A lower bound worked in full for CHNO₃ (SMILES O=C[N+](=O)[O-]) with C–O1 at 2.4 Å, (4e, 4o)

The model geometry is planar Cs, with these bond lengths in Å: C–O1 1.18; C–N 1.53; N–O2 1.21; N–O3 1.20; C–H 1.10. Angles: O1–C–N 121°, O2–N–C 115°, O3–N–C 117°, H–C–N 110°. Dihedral: O1–C–N–O2 180°. From there C–O1 is set to 2.4 Å, the pieces moving rigidly. H is the Coulomb Hamiltonian of 4 electrons in the 4 natural orbitals of a ¹A′ CASSCF/6-31G solution, with 17 inner orbitals (15 a′, 2 a″) kept full.

Orbitals (Cs labels; main atomic weights):
1 (a′): σ(C–O1); O1 2p 52%, C 2p 32%
2 (a″): π(C–O1); O1 2p 52%, C 2p 46%
3 (a″): π*(C–O1); C 2p 49%, O1 2p 48%
4 (a′): σ*(C–O1); O1 2p 48%, C 2p 34%

With E_pq = Σ_σ a†_pσ a_qσ, and leaving out the constant energy of the nuclei and inner orbitals, H = Σ h_pq E_pq + ½ Σ (pq|rs)(E_pq E_rs − δ_qr E_ps). The integrals below, rounded to whole millihartrees (mEh), define this finite model, whose lower bounds say nothing about the continuum. Those not related to them by permutation symmetry are zero.
h₁₁ = −1803, h₂₂ = −1653, h₃₃ = −1622, h₄₄ = −1701, h₁₄ = −152, h₂₃ = 243
(11|11) = 493, (22|22) = 448, (33|33) = 456, (44|44) = 520, (11|22) = 427, (11|33) = 427, (11|44) = 502, (22|33) = 451, (22|44) = 442, (33|44) = 444
(12|12) = 24, (13|13) = 21, (14|14) = 236, (23|23) = 244, (24|24) = 24, (34|34) = 26
(11|14) = 48, (11|23) = −67, (12|13) = 2, (12|24) = −2, (12|34) = −24, (13|24) = −22, (13|34) = −3, (14|22) = 52, (14|23) = −201, (14|33) = 43, (14|44) = 48, (22|23) = −73, (23|33) = −61, (23|44) = −65, (24|34) = 3

Enclose its lowest singlet energy E by a trial state and a certificate short enough to check.

Energy bounds are rounded outwards (lower ones down, upper ones up), and floors on eigenvalues and the certificate's constant are rounded down. Gaps come from the printed energies.

The determinant Φ with occupations |2200⟩ has E₀ = 2h₁₁ + 2h₂₂ + (11|11) + (22|22) + 4(11|22) − 2(12|12) = −4311. These orthogonal functions have its spin:
E₃₂²Φ/2, with coupling to Φ (23|23) = 244, lies −2h₂₂ + 2h₃₃ − (22|22) + (33|33) − 4(11|22) + 4(11|33) + 2(12|12) − 2(13|13) = 76 above it
E₄₁²Φ/2, with coupling to Φ (14|14) = 236, lies −2h₁₁ + 2h₄₄ − (11|11) + (44|44) − 4(11|22) + 4(22|44) + 2(12|12) − 2(24|24) = 291 above it
E₃₁²E₄₂²Φ/4, with coupling to Φ 0
E₃₁E₄₂Φ, with squared norm 4 and coupling to Φ 4(13|24) − 2(14|23) = 314
On Φ and these, H − E₀ has the lower triangle [0; 244, 76; 236, 0, 291; 0, 236, 244, 365; 314, 450, 450, 314, 20]. The coefficients 1, −1.07, −0.71, 0.49, 0.23 give E ≤ −4311 − 1105.3692/3.1007 ≤ −4667.49. Full CI, which is numerically exact, gives E ≤ −4687.223, so the correlation energy E₀ − E is 376.223 mEh.

On 4 electrons, H is a sum over pairs of K = (h + h′)/3 + v, where h and h′ act on the pair's two electrons and v is their repulsion. A singlet has on average 3 singlet and 3 triplet pairs. Each costs at least K's lowest eigenvalue for its spin (the D condition). The normalized pair 11 has 2×(−1803)/3 + 493 = −709.0, and 12 has (−1803 − 1653)/3 + 427 ± 24. Here are K's blocks, as rounded lower triangles, each with a floor on its eigenvalues that was proved by exact elimination.
Singlet 11, 14, 22, 23, 33, 44: [−709.0; −3.8, −430.0; 24.0, −2.8, −654.0; 2.8, −46.0, 11.3, −396.7; 21.0, −4.2, 244.0, 28.3, −625.3; 236.0, −3.8, 24.0, 4.2, 26.0, −614.0] ≥ −902.7
Singlet 12, 13, 24, 34: [−701.0; 16.0, −693.7; −0.7, −225.0, −652.0; −223.0, −10.7, 19.0, −637.7] ≥ −908.8
Triplet 12, 13, 24, 34: [−749.0; 12.0, −735.7; −3.3, 177.0, −700.0; 179.0, 4.7, 13.0, −689.7] ≥ −910.5
Triplet 14, 23: [−902.0; −2.0, −884.7] ≥ −902.3
So E ≥ −3×908.8 − 3×910.5 = −5457.9, a gap of 205% of the correlation energy.

Holes give the Q condition. The full shell has the Fock elements F₁₁ = −1803 + 493 + 2×427 − 24 + 2×427 − 21 + 2×502 − 236 = 1121, F₂₂ = −1653 + 448 + 2×427 − 24 + 2×451 − 244 + 2×442 − 24 = 1143, F₃₃ = −1622 + 456 + 2×427 − 21 + 2×451 − 244 + 2×444 − 26 = 1187, F₄₄ = −1701 + 520 + 2×502 − 236 + 2×442 − 24 + 2×444 − 26 = 1309, F₁₄ = 139 and F₂₃ = −160, and the energy tr(h + F) = −2019. Its 4 holes have −F for h and the same repulsion, and form 3 singlet and 3 triplet pairs.
Singlet 11, 14, 22, 23, 33, 44: [−254.3; 2.4, −72.0; 24.0, −2.8, −314.0; 2.8, −46.0, −27.8, −81.7; 21.0, −4.2, 244.0, −10.8, −335.3; 236.0, 2.4, 24.0, 4.2, 26.0, −352.7] ≥ −569.5
Singlet 12, 13, 24, 34: [−303.7; −11.7, −321.3; 3.7, −225.0, −351.3; −223.0, −6.3, −8.7, −362.0] ≥ −571.6
Triplet 12, 13, 24, 34: [−351.7; −15.7, −363.3; −7.7, 177.0, −399.3; 179.0, 0.3, −14.7, −414.0] ≥ −573.9
Triplet 14, 23: [−544.0; −2.0, −569.7] ≥ −569.9
So E ≥ −2019 − 3×571.6 − 3×573.9 = −5455.5, a gap of 204%.

Subtracting squares first does better. Let γ_pq = ⟨E_pq⟩ and Γ_pq,rs = Σ_στ ⟨a†_pσ a†_qτ a_sτ a_rσ⟩ = Γ_qp,sr = Γ_rs,pq in a real state, so that ⟨H⟩ = Σ h_pq γ_pq + ½ Σ (pr|qs) Γ_pq,rs. ‖B‖² is ⟨B†B⟩ summed over any spin components, and P†_pq = a†_p↑a†_q↓ + a†_q↑a†_p↓ (one term if p = q).
s₁ = ‖E₁₄ − 0.67E₂₃ − 0.62E₃₂ + 0.61E₄₁‖² = 0.3721γ₁₁ + 0.3844γ₂₂ + 0.4489γ₃₃ + γ₄₄ + 1.3721Γ₁₄,₄₁ + 0.8333Γ₂₃,₃₂ + 1.22Γ₁₁,₄₄ − 2.0574Γ₁₂,₄₃ − 2.0964Γ₁₃,₄₂ + 0.8308Γ₂₂,₃₃
s₂ = ‖P†₂₂ − 0.78P†₂₃ + 0.74P†₃₃‖² = 2.7644 − 1.6084γ₂₂ − 1.156γ₃₃ + 2.7144γ₂₃ + 0.5Γ₂₂,₂₂ + 0.6084Γ₂₃,₂₃ + 0.6084Γ₂₃,₃₂ + 0.2738Γ₃₃,₃₃ − 1.56Γ₂₂,₂₃ + 0.74Γ₂₂,₃₃ − 1.1544Γ₂₃,₃₃
s₃ = ‖P†₂₂ + 0.98P†₁₁‖² = 1.9604 − 0.9604γ₁₁ − γ₂₂ + 0.4802Γ₁₁,₁₁ + 0.5Γ₂₂,₂₂ + 0.98Γ₁₁,₂₂

In ⟨H⟩ − 174.3s₁ − 23.2s₂ − 5s₃, these coefficients change:
constant: −2.7644×23.2 − 1.9604×5 ≥ −73.94
γ₁₁: −1803 − 0.3721×174.3 + 0.9604×5 ≈ −1863.06
γ₂₂: −1653 − 0.3844×174.3 + 1.6084×23.2 + 5 ≈ −1677.69
γ₃₃: −1622 − 0.4489×174.3 + 1.156×23.2 ≈ −1673.42
γ₄₄: −1701 − 174.3 = −1875.3
γ₂₃: 486 − 2.7144×23.2 ≈ 423.03
Γ₁₁,₁₁: 246.5 − 0.4802×5 ≈ 244.1
Γ₁₄,₄₁: 236 − 1.3721×174.3 ≈ −3.16
Γ₂₂,₂₂: 224 − 0.5×23.2 − 0.5×5 = 209.9
Γ₂₃,₂₃: 451 − 0.6084×23.2 ≈ 436.89
Γ₂₃,₃₂: 244 − 0.8333×174.3 − 0.6084×23.2 ≈ 84.64
Γ₃₃,₃₃: 228 − 0.2738×23.2 ≈ 221.65
Γ₁₁,₂₂: 24 − 0.98×5 = 19.1
Γ₁₁,₄₄: 236 − 1.22×174.3 ≈ 23.35
Γ₁₂,₄₃: −402 + 2.0574×174.3 ≈ −43.4
Γ₁₃,₄₂: −402 + 2.0964×174.3 ≈ −36.6
Γ₂₂,₂₃: −146 + 1.56×23.2 ≈ −109.81
Γ₂₂,₃₃: 244 − 0.8308×174.3 − 0.74×23.2 ≈ 82.02
Γ₂₃,₃₃: −122 + 1.1544×23.2 ≈ −95.22
Sharing each, unrounded, among its equal moments gives new integrals, and a new K.
Singlet 11, 14, 22, 23, 33, 44: [−753.84; −3.77, −747.28; 19.10, −2.83, −698.66; 2.83, −46.00, 22.06, −595.51; 21.00, −4.24, 82.02, 32.38, −672.32; 23.35, −3.77, 24.00, 4.24, 26.00, −730.20] ≥ −768.76
Singlet 12, 13, 24, 34: [−729.25; 5.50, −730.83; −0.67, −42.30, −718.33; −43.70, −10.67, 8.50, −712.91] ≥ −768.20
Triplet 12, 13, 24, 34: [−777.25; 1.50, −772.83; −3.33, −5.70, −766.33; −0.30, 4.67, 2.50, −764.91] ≥ −778.42
Triplet 14, 23: [−740.96; −2.00, −764.79] ≥ −764.96
So E ≥ −73.94 − 3×768.76 − 3×778.42 = −4715.48, a gap of 7.5%, and with the short trial state −4715.48 ≤ E ≤ −4667.49.

What each square buys, with the weights optimized afresh each time:
square | E ≥ with those up to it | E ≥ with all but it
s₁ | −4778.4 | −5440
s₂ | −4720.9 | −4775.0
s₃ | −4715.5 | −4720.9

A semidefinite program over all squares of aa, a†a† and a†a (DQG) certifies −4691.66 (a gap of 1.2%, in 0.02 s). Adding T1 and T2′, the sums of two squares of cubic operators whose three-electron terms cancel, gives −4687.397 (a gap of 0.046%, in 0.07 s).